Order of two Bloch levels at Γ in an orthorhombic lattice with space group Pcca

A particle in the infinite continuum has H = −∇² + V, with

V = −0.5 C₁ + 0.4 C₂ − 0.5 C₃
C₁ = cos y
C₂ = sin 2x sin y cos z
C₃ = cos x sin 2y sin z

The coordinates are the phases bᵢ·r of the cell's reciprocal basis, so ∇² = ∂x² + 1.5∂y² + 2∂z², with energies in units of ħ²b₁²/2m. Reciprocal vectors G = (h, j, l) have integer entries, and |G|² = h² + 1.5j² + 2l².

At Bloch vector k = (0, 0, 0), sector A is even under (x, y, z) → (x, −y, z + π) and (−x, y, −z + π), and odd under (−x + π, y, z + π). Sector B is even under (−x + π, y, z + π) and (x, −y, z + π), and odd under (x + π, y, −z). Bound their lowest levels, E_A and E_B, and Δ = E_B − E_A.

Bounds are rounded outwards (lower ones down, upper ones up). Percentages, and bounds on Δ for this V, come from the printed numbers.

Term by term V ≥ −(0.5×1 + 0.4×1 + 0.5×1) = −1.4, and subdividing the cell proves V ≥ v = −0.881.

Sector A has symmetrized waves of kinetic energy 1, 2.5, 3.5, …, of which 13 are needed.

function | kinetic energy t | mean square
f₁ = cos x | 1 | 1/2
f₂ = cos x cos y | 2.5 | 1/4
f₃ = sin y sin z | 3.5 | 1/4
f₄ = sin x sin y cos z | 4.5 | 1/8
f₅ = cos x cos 2y | 7 | 1/4
f₆ = cos 2x sin y sin z | 7.5 | 1/8
f₇ = sin 2y sin z | 8 | 1/4
f₈ = sin x sin 2y cos z | 9 | 1/8
f₉ = cos 2x sin 2y sin z | 12 | 1/8
f₁₀ = sin 3x sin y cos z | 12.5 | 1/8
f₁₁ = sin 3y sin z | 15.5 | 1/4
f₁₂ = sin 3x sin 2y cos z | 17 | 1/8
f₁₃ = cos 2x sin 3y sin z | 19.5 | 1/8

C₁f₁ = f₂
C₂f₁ = (1/2) f₄ + (1/2) f₁₀
C₃f₁ = (1/2) f₇ + (1/2) f₉
Vf₁ = −0.5 f₂ + 0.2 f₄ − 0.25 f₇ − 0.25 f₉ + 0.2 f₁₀
C₁f₂ = (1/2) f₁ + (1/2) f₅
C₂f₂ = (1/4) f₈ + (1/4) f₁₂
C₃f₂ = (1/4) f₃ + (1/4) f₆ + (1/4) f₁₁ + (1/4) f₁₃
Vf₂ = −0.25 f₁ − 0.125 f₃ − 0.25 f₅ − 0.125 f₆ + 0.1 f₈ − 0.125 f₁₁ + 0.1 f₁₂ − 0.125 f₁₃

So f₁ has energy θ = 1, and squared couplings (after normalization) w₂ = 0.5²/2 = 0.125, w₄ = 0.2²/4 = 0.01, w₇ = 0.25²/2 = 0.03125, w₉ = 0.25²/4 = 0.015625 and w₁₀ = 0.2²/4 = 0.01. Orthogonal to f₁ and f₂, H ≥ t + v ≥ 3.5 − 0.881 = 2.619. So E = 0.908 is a lower bound if the Schur complement of H − E on f₁ and f₂ is nonnegative. Each other function lowers that by at most the product of its couplings over t + v − E, which leaves 1/2 × [[a, b], [b, c]], with
a = 0.092 − 0.01/2.711 − 0.03125/6.211 − 0.015625/10.211 − 0.01/10.711 ≥ 0.0808
c = 0.796 − 0.0078125/1.711 − 0.03125/5.211 − (1/256)/5.711 − 0.0025/7.211 − 0.0078125/13.711 − 0.0025/15.211 − (1/256)/17.711 ≥ 0.7834
b = −0.25
As a > 0 and ac ≥ b², E_A ≥ 0.908. From above, f₁ + u f₂ has energy (1 − 0.5 u + 1.25 u²)/(1 + 0.5 u²), and u = 0.32 gives E_A ≤ 0.921.

Sector B starts at t = 1, 2.5, 4.5, …, of which ten are needed.

function | t | mean square
g₁ = sin x | 1 | 1/2
g₂ = sin x cos y | 2.5 | 1/4
g₃ = cos x sin y cos z | 4.5 | 1/8
g₄ = sin x cos 2y | 7 | 1/4
g₅ = sin 2x sin y sin z | 7.5 | 1/8
g₆ = cos x sin 2y cos z | 9 | 1/8
g₇ = sin 2x sin 2y sin z | 12 | 1/8
g₈ = cos 3x sin y cos z | 12.5 | 1/8
g₉ = cos 3x sin 2y cos z | 17 | 1/8
g₁₀ = sin 2x sin 3y sin z | 19.5 | 1/8

C₁g₁ = g₂
C₂g₁ = (1/2) g₃ − (1/2) g₈
C₃g₁ = (1/2) g₇
Vg₁ = −0.5 g₂ + 0.2 g₃ − 0.25 g₇ − 0.2 g₈
C₁g₂ = (1/2) g₁ + (1/2) g₄
C₂g₂ = (1/4) g₆ − (1/4) g₉
C₃g₂ = (1/4) g₅ + (1/4) g₁₀
Vg₂ = −0.25 g₁ − 0.25 g₄ − 0.125 g₅ + 0.1 g₆ − 0.1 g₉ − 0.125 g₁₀

Here θ = 1, and w₂ = 0.5²/2 = 0.125, w₃ = 0.2²/4 = 0.01, w₇ = 0.25²/4 = 0.015625 and w₈ = 0.2²/4 = 0.01. Keeping g₁ and g₂, with E = 0.914 below 4.5 − 0.881:
a = 0.086 − 0.01/2.705 − 0.015625/10.205 − 0.01/10.705 ≥ 0.0798
c = 0.793 − 0.03125/5.205 − (1/256)/5.705 − 0.0025/7.205 − 0.0025/15.205 − (1/256)/17.705 ≥ 0.7855
b = −0.25
As a > 0 and ac ≥ b², E_B ≥ 0.914. From above, g₁ + u g₂ has energy (1 − 0.5 u + 1.25 u²)/(1 + 0.5 u²), and u = 0.32 gives E_B ≤ 0.921.

So far −0.007 ≤ Δ ≤ 0.013, which leaves the order open. Now let P project on a sector's n functions of least kinetic energy, listed above or not. Ritz's upper bound ignores the rest. Schur's lower bound keeps the couplings to them, but lowers V to −0.881 among them. Aronszajn's lowers W = V + 0.881 ≥ 0 to WP(PWP)⁻¹PW, and also bounds the second level, which Temple's inequality needs.

sector | n | Ritz (upper) | Schur | Aronszajn | Temple | (upper − best lower)/splitting | time
A | 1 | 1.00 | 0.83 | 0.85 | 0.78 | 3189% | 5 ms
A | 3 | 0.921 | 0.908 | 0.909 | 0.877 | 255% | 4 ms
A | 7 | 0.9131 | 0.9104 | 0.9105 | 0.8966 | 55% | 6 ms
A | 16 | 0.91082 | 0.91067 | 0.91067 | 0.90958 | 3.2% | 6 ms
A | 36 | 0.9106867 | 0.9106845 | 0.9106846 | 0.9106549 | 0.045% | 10 ms
A | 80 | 0.91068467 | 0.91068465 | 0.91068465 | 0.91068428 | 0.00043% | 20 ms
B | 1 | 1.00 | 0.83 | 0.85 | 0.82 | 3189% | 4 ms
B | 3 | 0.9182 | 0.9151 | 0.9151 | 0.9007 | 66% | 5 ms
B | 9 | 0.9177 | 0.9152 | 0.9152 | 0.9023 | 53% | 5 ms
B | 20 | 0.915436 | 0.915386 | 0.915386 | 0.914935 | 1.1% | 7 ms
B | 44 | 0.91538901 | 0.91538884 | 0.91538884 | 0.91538578 | 0.0036% | 11 ms

Hence 0.00470417 ≤ Δ ≤ 0.00470436, and A is lower. Among all the levels at this k (uncertified), E_A is band 2 and E_B is band 3.

First-order perturbation theory gives Δ = 0, missing the splitting. Second order gives 1 − 0.125/1.5 − 0.01/3.5 − 0.03125/7 − 0.015625/11 − 0.01/11.5 ≈ 0.90706 for A, which is provably too low, by about 77% of |Δ|. For B it gives 1 − 0.125/1.5 − 0.01/3.5 − 0.015625/11 − 0.01/11.5 ≈ 0.91152, which is provably too low, by about 82% of |Δ|.

With λV in place of V, the two unrounded second-order sums predict Δ ≈ 0.004464 λ².

λ | predicted | certified Δ
−1 | 0.00446 | [0.00470, 0.00471]
0.25 | 0.000279 | [0.000280, 0.000281]
0.5 | 0.00112 | [0.00113, 0.00114]
1 | 0.00446 | [0.00470, 0.00471]
2 | 0.0179 | [0.0203, 0.0204]
4 | 0.0714 | [0.0857, 0.0858]